Ising model on the stuffed kagome lattice, with J₁, J₁′, J₂, J₂′, J₃ and J₃′

The infinite stuffed kagome lattice consists of the integer points (x, y), of type A where x and y are both even and B elsewhere, with metric R² = x² + xy + y². Each site has a spin σ = ±1, and H = Σ J σᵢσⱼ, counting each pair once, with couplings labelled by symmetry class.

class | R² | example | pairs per site
1 | 1 | (0,0) to (1,0), A–B | 3/2
1′ | 1 | (1,0) to (0,1), B–B | 3/2
2 | 3 | (0,0) to (1,1), A–B | 3/2
2′ | 3 | (−1,0) to (0,1), B–B | 3/2
3 | 4 | (0,1) to (2,1), B–B, ends share no class-1 neighbours | 3/2
3′ | 4 | (0,0) to (2,0), A–A | 3/4

Bound the ground-state energy per site, E₀, for (J₁, J₁′, J₂, J₂′, J₃, J₃′) = (−4, 2, 2, 2, 1, 1), (4, 1, 1, −1, 2, −1), (3, 1, 1, 1, 1, −1), (−4, 1, −2, 1, 2, −2) and (10, 5, 4, 1, 2, 4).

With spatial averages C = ⟨σᵢσⱼ⟩, the energy per site is E = (3/2)J₁C₁ + (3/2)J₁′C₁′ + (3/2)J₂C₂ + (3/2)J₂′C₂′ + (3/2)J₃C₃ + (3/4)J₃′C₃′. An inequality that holds in every state of a small cluster can be averaged over all the cluster's symmetry images. That makes it a linear constraint on these moments in any configuration, periodic or not. Below, a, b, c, … are the values on a cluster's sites, in order, and brackets give the classes of their pairs. Each step adds a constraint that the last optimum violates, and minimizes E again. The steps were picked from a wider search, with the final certificate known.

For (−4, 2, 2, 2, 1, 1), E = −6C₁ + 3C₁′ + 3C₂ + 3C₂′ + (3/2)C₃ + (3/4)C₃′. Term by term, E ≥ −69/4 at the moments (C₁, C₁′, C₂, C₂′, C₃, C₃′) = (1, −1, −1, −1, −1, −1).
On the triangle a (−1,0), b (0,0), c (0,1) [ab, bc in class 1; ac in 2′], ⟨(a−b+c)²⟩ = 3 − 4C₁ + 2C₂′ ≥ 1, as the sum is odd, so L₁ = 1 − 2C₁ + C₂′ ≥ 0. It was −2 at the last optimum; now linear programming gives E ≥ −45/4 at (1, −1, −1, 1, −1, −1).
On the straight row a (0,0), b (1,0), c (2,0) [ab, bc in 1; ac in 3′], (a−b+c)² ≥ 1 gives L₂ = 1 − 2C₁ + C₃′ ≥ 0. It was −2, but (0, −1, −1, −1, −1, −1) still reaches −45/4.
On (2,0), (0,1), (1,2) [ab, ac in 2; bc in 2′], (a+b+c)² ≥ 1 gives L₃ = 1 + 2C₂ + C₂′ ≥ 0. It was −2; now E ≥ −39/4 at (1, −1, −1, 1, −1, 1).
On (0,0), (1,0), (0,1) [ab, ac in 1; bc in 1′], (b+c−a)² ≥ 1 gives L₄ = 1 − 2C₁ + C₁′ ≥ 0. It was −2; now E ≥ −33/4 at (0, −1, 0, −1, −1, −1).
On (1,0), (0,1), (2,1) [ab in 1′; ac in 2′; bc in 3], (a+b+c)² ≥ 1 gives L₅ = 1 + C₁′ + C₂′ + C₃ ≥ 0. It was −2; now E ≥ −6 at (1/2, 0, −1/2, 0, −1, 0).
The certificate is E + 6 = (3/8)L₁ + (3/4)L₂ + (3/2)L₃ + (15/8)L₄ + (9/8)L₅ + (3/8)(1 + C₃), in which no term is negative. From above, a search of periodic cells suggests σ = −1 only at (0,0), (1,0), (3,0), (0,1), (3,1), (0,3), (1,3), with periods (4,0), (0,4) (16-site 2×2 cell). Per cell 6 of 24, 12 of 24, 18 of 24, 12 of 24, 24 of 24 and 6 of 12 pairs are antiparallel, which matches the optimum, so E₀ = −6.
Relative to the ordering energy (a uniformly random configuration’s energy minus this one’s), 6, the gap went 188%, 88%, 88%, 63%, 38%, 0, and dropping one constraint reopens it to 13% (L₁), 13% (L₂), 38% (L₃), 63% (L₄) or 38% (L₅). For general couplings the multipliers are (6J₂′ − 3J₁ − 6J₁′ − 3J₂ − 3J₃′)/8 on L₁, 3J₃′/4 on L₂, 3J₂/4 on L₃, (6J₁′ + 3J₂ − 3J₁ − 6J₂′ − 3J₃′)/8 on L₄, (3J₁ + 6J₁′ − 3J₂ + 6J₂′ + 3J₃′)/8 on L₅ and (3J₂ + 12J₃ − 3J₁ − 6J₁′ − 6J₂′ − 3J₃′)/8 on (1 + C₃). Varying J₃′ alone, the proof holds for 0 ≤ J₃′ ≤ 2.

For (4, 1, 1, −1, 2, −1), E = 6C₁ + (3/2)C₁′ + (3/2)C₂ − (3/2)C₂′ + 3C₃ − (3/4)C₃′. With L₁ to L₅, E ≥ −57/4 at (−1, −1, −1, 1, −1, 1).
On (0,0), (−2,1), (0,1) [ac in 1; ab in 2; bc in 3], (a+b+c)² ≥ 1 gives L₆ = 1 + C₁ + C₂ + C₃ ≥ 0. It was −2; now E ≥ −45/4 at (−1, −1, 1, 1, −1, 1).
On the sites of L₄, (a+b+c)² ≥ 1 gives L₇ = 1 + 2C₁ + C₁′ ≥ 0. It was −2; now E ≥ −33/4 at (−1, 1, 1, 1, −1, 1).
On the sites of L₅, (b+c−a)² ≥ 1 gives L₈ = 1 − C₁′ − C₂′ + C₃ ≥ 0. It was −2; now E ≥ −27/4 at (0, −1, 0, 1, −1, 1).
On (1,0), (0,1), (1,1) [all pairs in class 1′], (a+b+c)² ≥ 1 gives L₉ = 1 + 3C₁′ ≥ 0. It was −2; now E ≥ −25/4 at (−1/3, −1/3, −1/3, 1, −1/3, 1).
The certificate is E + 25/4 = (3/2)L₆ + (9/4)L₇ + (3/2)L₈ + (1/4)L₉ + (3/4)(1 − C₃′). Take σ = −1 only at (0,0), (2,0), (0,1), (3,1), (0,2), (1,2), with periods (2,2), (−2,4) (12-site √3×√3 cell). Per cell 12 of 18, 12 of 18, 12 of 18, 0 of 18, 12 of 18 and 0 of 9 pairs are antiparallel, which matches the optimum, so E₀ = −25/4.
Relative to the ordering energy, 25/4, the gap went 128%, 80%, 32%, 8.0%, 0, and dropping one constraint reopens it to 24% (L₆), 48% (L₇), 32% (L₈) or 8.0% (L₉). For general couplings the multipliers are 3J₂/2 on L₆, (3J₁ − 3J₂)/4 on L₇, (3J₃ − 3J₂)/2 on L₈, (2J₁′ + 2J₃ − J₁ − J₂)/4 on L₉, (3J₂ − 3J₂′ − 3J₃)/2 on (1 − C₂′) and −3J₃′/4 on (1 − C₃′). Varying J₃ alone, the proof holds for 3/2 ≤ J₃ ≤ 2. Below 3/2 the structure is beaten by σ = −1 on type A and σ = +1 on type B, with moments (−1, 1, −1, 1, 1, 1).

For (3, 1, 1, 1, 1, −1), E = (9/2)C₁ + (3/2)C₁′ + (3/2)C₂ + (3/2)C₂′ + (3/2)C₃ − (3/4)C₃′. With L₁ to L₉, E ≥ −21/4 at (−1, 1, 0, −1, 0, 1).
On the sites of L₁, (a+b+c)² ≥ 1 gives L₁₀ = 1 + 2C₁ + C₂′ ≥ 0. It was −2; now E ≥ −17/4 at (−1/3, −1/3, −1/3, −1/3, −1/3, 1).
On a (1,0), b (2,0), c (0,1), d (2,1), e (1,2) [ab, bd in 1; ac, de in 1′; bc, be in 2; ad, ce in 2′; ae, cd in 3], ⟨(a+b+c+d+e)²⟩ = 5 + 4C₁ + 4C₁′ + 4C₂ + 4C₂′ + 4C₃ ≥ 1, so L₁₁ = 1 + C₁ + C₁′ + C₂ + C₂′ + C₃ ≥ 0. It was −2/3; now E ≥ −15/4 at (−1/2, 0, −1/2, 0, 0, 1).
On a (1,0), b (2,0), c (0,1), d (1,1), e (2,1), f (1,2) [ab, bd, be in 1; ac, ad, cd, de, df, ef in 1′; bc, bf in 2; ae, cf in 2′; af, ce in 3], ⟨(a+2b+c+d+e+f)²⟩ = 9 + 12C₁ + 12C₁′ + 8C₂ + 4C₂′ + 4C₃ ≥ 1, so L₁₂ = 2 + 3C₁ + 3C₁′ + 2C₂ + C₂′ + C₃ ≥ 0. It was −1/2, but (−1/2, 0, 0, 0, −1/2, 1) still reaches −15/4.
On (0,0), (2,0), (0,1) [ac in 1; bc in 2; ab in 3′], (a−b+c)² ≥ 1 gives L₁₃ = 1 + C₁ − C₂ − C₃′ ≥ 0. It was −1/2; now E ≥ −99/28 at (−3/7, 1/7, −3/7, −1/7, −1/7, 1).
The certificate is E + 99/28 = (6/7)L₆ + (6/7)L₁₀ + (3/14)L₁₁ + (3/7)L₁₂ + (3/7)L₁₃ + (9/28)(1 − C₃′). Take σ = −1 only at (−3,0), (0,0), (2,0), (4,0), (−1,1), (0,1), (3,1), (0,2), (2,2), (3,2), (4,2), (0,3), (0,4), with periods (6,−2), (2,4) (28-site √7×√7 cell). Per cell 30 of 42, 18 of 42, 30 of 42, 24 of 42, 24 of 42 and 0 of 21 pairs are antiparallel, which matches the optimum, so E₀ = −99/28.
Relative to the ordering energy, 99/28, the gap went 48%, 20%, 6.1%, 6.1%, 0, and dropping one constraint reopens it to 15% (L₆), 27% (L₁₀), 2.8% (L₁₁), 6.1% (L₁₂) or 6.1% (L₁₃). As C₁′ = 1/7 − (3/7)L₆ − (3/7)L₁₀ + (1/7)L₁₁ + (2/7)L₁₂ + (2/7)L₁₃ − (2/7)(1 − C₃′), any configuration within ε of E₀ has 1/7 − (8/9)ε ≤ C₁′ ≤ 1/7 + (2/3)ε.

For (−4, 1, −2, 1, 2, −2), E = −6C₁ + (3/2)C₁′ − 3C₂ + (3/2)C₂′ + 3C₃ − (3/2)C₃′. With L₁ to L₁₃, E ≥ −39/4 at (1/2, 0, 1, 0, −1, 1/2).
On the sites of L₆, (b+c−a)² ≥ 1 gives L₁₄ = 1 − C₁ − C₂ + C₃ ≥ 0. It was −3/2; now E ≥ −13/2 at (1/3, −1/3, 1/3, −1/3, −1/3, 1).
On the sites of L₁₁, ⟨(a−b+c+d+e)²⟩ = 5 − 4C₁ + 4C₁′ − 4C₂ + 4C₂′ + 4C₃ ≥ 1, so L₁₅ = 1 − C₁ + C₁′ − C₂ + C₂′ + C₃ ≥ 0. It was −2/3; now E ≥ −6 at (1/2, 0, 1/2, 0, 0, 1).
On the sites of L₁₂, ⟨(a−2b+c+d+e+f)²⟩ = 9 − 12C₁ + 12C₁′ − 8C₂ + 4C₂′ + 4C₃ ≥ 1, so L₁₆ = 2 − 3C₁ + 3C₁′ − 2C₂ + C₂′ + C₃ ≥ 0. It was −1/2, but (1/2, 0, 0, 0, −1/2, 1) still reaches −6.
On the sites of L₁₃, (b+c−a)² ≥ 1 gives L₁₇ = 1 − C₁ + C₂ − C₃′ ≥ 0. It was −1/2; now E ≥ −81/14 at (3/7, 1/7, 3/7, −1/7, −1/7, 1).
The certificate is E + 81/14 = (6/7)L₁ + (33/14)L₁₄ + (3/14)L₁₅ + (3/7)L₁₆ + (3/7)L₁₇ + (15/14)(1 − C₃′). Take σ = +1 only at (1,0), (3,0), (0,1), (3,1), (0,3), (1,3), with periods (6,−2), (2,4) (28-site √7×√7 cell). Per cell 12 of 42, 18 of 42, 12 of 42, 24 of 42, 24 of 42 and 0 of 21 pairs are antiparallel, which matches the optimum, so E₀ = −81/14.
Relative to the ordering energy, 81/14, the gap went 69%, 12%, 3.7%, 3.7%, 0, and dropping one constraint reopens it to 30% (L₁), 24% (L₁₄), 1.7% (L₁₅), 3.7% (L₁₆) or 3.7% (L₁₇). The simpler choice of σ = −1 only at (1,0), with periods (2,0), (−2,4) (8-site cell) has moments (2/3, 1/3, 2/3, 1/3, 1/3, 1), so the certificate's nonzero terms are L₁₅ = 2/3 and L₁₆ = 1/3, and it lies (3/14)·(2/3) + (3/7)·(1/3) = 2/7 above the lower bound.

For (10, 5, 4, 1, 2, 4), E = 15C₁ + (15/2)C₁′ + 6C₂ + (3/2)C₂′ + 3C₃ + 3C₃′. With L₁ to L₁₇, E ≥ −27/2 at (−1/2, 0, −1, 1, 1/2, −1).
On (0,0), (2,0), (0,2) [all pairs in class 3′], (a+b+c)² ≥ 1 gives L₁₈ = 1 + 3C₃′ ≥ 0. It was −2; now E ≥ −23/2 at (−1/2, 0, −1, 1, 1/2, −1/3).
On a (2,−1), b (0,0), c (1,0), d (2,0), e (0,1) [ad, bc, be, cd in 1; ac, ce in 1′; ab, de in 2; ae in 3; bd in 3′], ⟨(a+b+c+d+e)²⟩ = 5 + 8C₁ + 4C₁′ + 4C₂ + 2C₃ + 2C₃′ ≥ 1, so L₁₉ = 2 + 4C₁ + 2C₁′ + 2C₂ + C₃ + C₃′ ≥ 0. It was −11/6; now E ≥ −8 at (−1/3, −1/3, −1/3, −1/3, 1, −1/3).
On the centred hexagon a (1,0), b (2,0), c (0,1), d (1,1), e (2,1), f (0,2), g (1,2) [ab, bd, be, cf, df, fg in 1; ac, ad, cd, de, dg, eg in 1′; af, bc, bg, ef in 2; ae, cg in 2′; ag, ce in 3; bf in 3′], ⟨(a+b+c+d+e+f+g)²⟩ = 7 + 12C₁ + 12C₁′ + 8C₂ + 4C₂′ + 4C₃ + 2C₃′ ≥ 1, so L₂₀ = 3 + 6C₁ + 6C₁′ + 4C₂ + 2C₂′ + 2C₃ + C₃′ ≥ 0. It was −4/3; now E ≥ −38/5 at (−7/15, −1/15, −1/3, −1/15, 1, −1/3).
On the sites of L₂, (a+b+c)² ≥ 1 gives L₂₁ = 1 + 2C₁ + C₃′ ≥ 0. It was −4/15; now E ≥ −15/2 at (−1/2, 0, −1/2, 0, 1, 0).
The certificate is E + 15/2 = (3/4)L₇ + (3/4)L₁₀ + (9/4)L₁₉ + (3/8)L₂₀ + (3/8)L₂₁. Take σ = −1 only at (0,0), (1,1), (2,1), (1,2), (3,2), (2,3), (3,3), with periods (4,0), (0,4) (16-site 2×2 cell). Per cell 18 of 24, 12 of 24, 6 of 24, 12 of 24, 24 of 24 and 6 of 12 pairs are antiparallel, and the moments are (−1/2, 0, 1/2, 0, −1, 0), so E₀ = −15/2.
Relative to the ordering energy, 15/2, the gap went 80%, 53%, 6.7%, 1.3%, 0, and dropping one constraint reopens it to 6.7% (L₇), 10% (L₁₀), 28% (L₁₉), 6.7% (L₂₀) or 1.3% (L₂₁). In this structure (3,0) and (1,0) and their periodic copies can each change at no cost, and no two share a term, so the residual entropy is at least (1/8) ln 2 per site.

The searches whose results were kept took 0.03 s, with candidate clusters and inequalities already listed.